Width of the second band of the optical superlattice −10 cos 4x − 15 cos 6x + 10 cos 10x

An atom on the infinite line has H = −d²/dx² + V with V = −10 cos 4x − 15 cos 6x + 10 cos 10x, of period π, in recoil units. Bound the width of band 2, counting the lowest as 1.

Bounds are rounded outwards (lower ones down, upper ones up). Percentages, and bounds on the width for this V, come from the printed numbers.

V is even, so by Floquet theory gap n lies between the levels aₙ and bₙ that grow out of cos nx and sin nx. Band 2 runs from max(a₁, b₁) to min(a₂, b₂), and bounding all four as below shows that these are b₁ and a₂. Subdividing the period proves V ≥ v = −17, against −35 from the amplitudes alone.

b₁ is the lowest level among sin x, sin 3x, sin 5x, …, where
V sin x = 5 sin 3x + 2.5 sin 5x − 7.5 sin 7x − 5 sin 9x + 5 sin 11x
V sin 3x = 5 sin x + 7.5 sin 3x − 10 sin 7x − 7.5 sin 9x + 5 sin 13x
V sin 5x = 2.5 sin x − 5 sin 5x − 5 sin 9x − 7.5 sin 11x + 5 sin 15x
V sin 7x = −7.5 sin x − 10 sin 3x − 5 sin 11x − 7.5 sin 13x + 5 sin 17x
V sin 9x = −5 sin x − 7.5 sin 3x − 5 sin 5x − 5 sin 13x − 7.5 sin 15x + 5 sin 19x
Twice the mean of f(H − E)g, for f and g up to sin 9x, is the matrix

  [1 − E, 5, 2.5, −7.5, −5]
  [5, 16.5 − E, 0, −10, −7.5]
  [2.5, 0, 20 − E, 0, −5]
  [−7.5, −10, 0, 49 − E, 0]
  [−5, −7.5, −5, 0, 81 − E]

At E = −1.28 its pivots in Gaussian elimination (exact in sign) are 2.28, 6.82, 14.1, 6.78 and −8.06. As one is negative, min–max gives b₁ < −1.28. On the omitted waves H − E ≥ q² + v − E, where q ≥ 11 is the wave number. So the Schur complement is at least the matrix minus Σ uuᵀ/(q² + v − E), with u each wave's column of couplings. For the lower bound take E = −1.58:

omitted | u | denominator
sin 11x | (5, 0, −7.5, −5, 0) | 121 − 17 + 1.58 = 105.58
sin 13x | (0, 5, 0, −7.5, −5) | 169 − 17 + 1.58 = 153.58
sin 15x | (0, 0, 5, 0, −7.5) | 225 − 17 + 1.58 = 209.58
sin 17x | (0, 0, 0, 5, 0) | 289 − 17 + 1.58 = 273.58
sin 19x | (0, 0, 0, 0, 5) | 361 − 17 + 1.58 = 345.58

The entries that change are
(1, 1): 2.58 − 25/105.58 ≈ 2.34321
(1, 3): 2.5 + 37.5/105.58 ≈ 2.85518
(1, 4): −7.5 + 25/105.58 ≈ −7.26321
(2, 2): 18.08 − 25/153.58 ≈ 17.91722
(2, 4): −10 + 37.5/153.58 ≈ −9.75583
(2, 5): −7.5 + 25/153.58 ≈ −7.33722
(3, 3): 21.58 − 56.25/105.58 − 25/209.58 ≈ 20.92794
(3, 4): 0 − 37.5/105.58 ≈ −0.35518
(3, 5): −5 + 37.5/209.58 ≈ −4.82107
(4, 4): 50.58 − 25/105.58 − 56.25/153.58 − 25/273.58 ≈ 49.88557
(4, 5): 0 − 37.5/153.58 ≈ −0.24417
(5, 5): 82.58 − 25/153.58 − 56.25/209.58 − 25/345.58 ≈ 82.07648

The pivots become 2.34, 7.25, 12.3, 8.43 and 6.93. As none is negative, b₁ ≥ −1.58.

a₂ is the second level among 1, cos 2x, cos 4x, …, where
V × 1 = −10 cos 4x − 15 cos 6x + 10 cos 10x
V cos 2x = −5 cos 2x − 7.5 cos 4x − 5 cos 6x − 2.5 cos 8x + 5 cos 12x
V cos 4x = −5 − 7.5 cos 2x + 5 cos 6x − 5 cos 8x − 7.5 cos 10x + 5 cos 14x
V cos 6x = −7.5 − 5 cos 2x + 5 cos 4x − 5 cos 10x − 7.5 cos 12x + 5 cos 16x
V cos 8x = −2.5 cos 2x − 5 cos 4x − 5 cos 12x − 7.5 cos 14x + 5 cos 18x
Up to cos 8x the matrix is

  [−2E, 0, −10, −15, 0]
  [0, −1 − E, −7.5, −5, −2.5]
  [−10, −7.5, 16 − E, 5, −5]
  [−15, −5, 5, 36 − E, 0]
  [0, −2.5, −5, 0, 64 − E]

At E = −1.03 its pivots are 2.06, 0.0300, −1907, 5.37 and −0.936. As two are negative, a₂ < −1.03. For the lower bound take E = −1.46:

omitted | u | denominator
cos 10x | (10, 0, −7.5, −5, 0) | 100 − 17 + 1.46 = 84.46
cos 12x | (0, 5, 0, −7.5, −5) | 144 − 17 + 1.46 = 128.46
cos 14x | (0, 0, 5, 0, −7.5) | 196 − 17 + 1.46 = 180.46
cos 16x | (0, 0, 0, 5, 0) | 256 − 17 + 1.46 = 240.46
cos 18x | (0, 0, 0, 0, 5) | 324 − 17 + 1.46 = 308.46

The entries that change are
(1, 1): 2.92 − 100/84.46 ≈ 1.736008
(1, 3): −10 + 75/84.46 ≈ −9.112006
(1, 4): −15 + 50/84.46 ≈ −14.408004
(2, 2): 0.46 − 25/128.46 ≈ 0.265387
(2, 4): −5 + 37.5/128.46 ≈ −4.708080
(2, 5): −2.5 + 25/128.46 ≈ −2.305387
(3, 3): 17.46 − 56.25/84.46 − 25/180.46 ≈ 16.655469
(3, 4): 5 − 37.5/84.46 ≈ 4.556003
(3, 5): −5 + 37.5/180.46 ≈ −4.792198
(4, 4): 37.46 − 25/84.46 − 56.25/128.46 − 25/240.46 ≈ 36.622155
(4, 5): 0 − 37.5/128.46 ≈ −0.291920
(5, 5): 65.46 − 25/128.46 − 56.25/180.46 − 25/308.46 ≈ 64.872636

The pivots become 1.74, 0.265, −243, 4.90 and 2.17. As only one is negative, a₂ ≥ −1.46.

So −0.18 ≤ a₂ − b₁ ≤ 0.55, which gives no useful lower bound on the width. With other numbers of waves in each sector:

waves | b₁ | a₂ | uncertainty/width | time
2 | [−2.3, −0.4] | [−1.8, 0.1] | 2746% | 2 ms
3 | [−2.0, −0.7] | [−1.9, −0.4] | 2023% | 2 ms
4 | [−1.59, −1.19] | [−1.50, −0.96] | 679% | 2 ms
5 | [−1.58, −1.28] | [−1.46, −1.03] | 527% | 2 ms
6 | [−1.536, −1.506] | [−1.42, −1.27] | 130% | 2 ms
7 | [−1.5327, −1.5283] | [−1.3942, −1.3908] | 5.6% | 2 ms
8 | [−1.5325, −1.5301] | [−1.3942, −1.3908] | 4.2% | 3 ms
9 | [−1.53236, −1.53221] | [−1.39398, −1.39333] | 0.58% | 6 ms
10 | [−1.53236, −1.53222] | [−1.39396, −1.39375] | 0.25% | 4 ms
11 | [−1.532353, −1.532340] | [−1.393947, −1.393889] | 0.051% | 3 ms
12 | [−1.53235195, −1.53235128] | [−1.39394461, −1.39394372] | 0.0011% | 5 ms
13 | [−1.53235194, −1.53235155] | [−1.39394459, −1.39394400] | 0.00071% | 3 ms

The width therefore lies in [0.13840696, 0.13840794], about 4.6% of the free value 4 − 1. Against a₂ ≈ −1.3939, the upper bound from five waves, −1.0309, is 0.3630 too high and the lower one, −1.4579, is 0.0640 too low. Using the smallest denominator throughout would leave it 0.1391 too low. Aronszajn's projection of V − v on the same waves leaves it 0.0369 too low.

A band's Wannier function is centred on x = 0 if its two edges have the same parity, and on π/2 otherwise (Kohn, Zak). Certified with up to 24 waves, and rounded outwards:

band | bottom | top | centre
1 | a₀ ≥ −7.177 | a₁ ≤ −7.164 | 0
2 | b₁ ≥ −1.533 | a₂ ≤ −1.393 | π/2
3 | b₂ ≥ 2.716 | a₃ ≤ 3.045 | π/2
4 | b₃ ≥ 13.212 | b₄ ≤ 15.454 | 0

Changing one amplitude:

amplitude of cos 10x | width of band 2
−10 | [0.0424, 0.0425]
0 | [0.0799, 0.0800]
5 | [0.106, 0.107]
10 | [0.138, 0.139]
20 | [0.219, 0.220]
30 | [0.322, 0.323]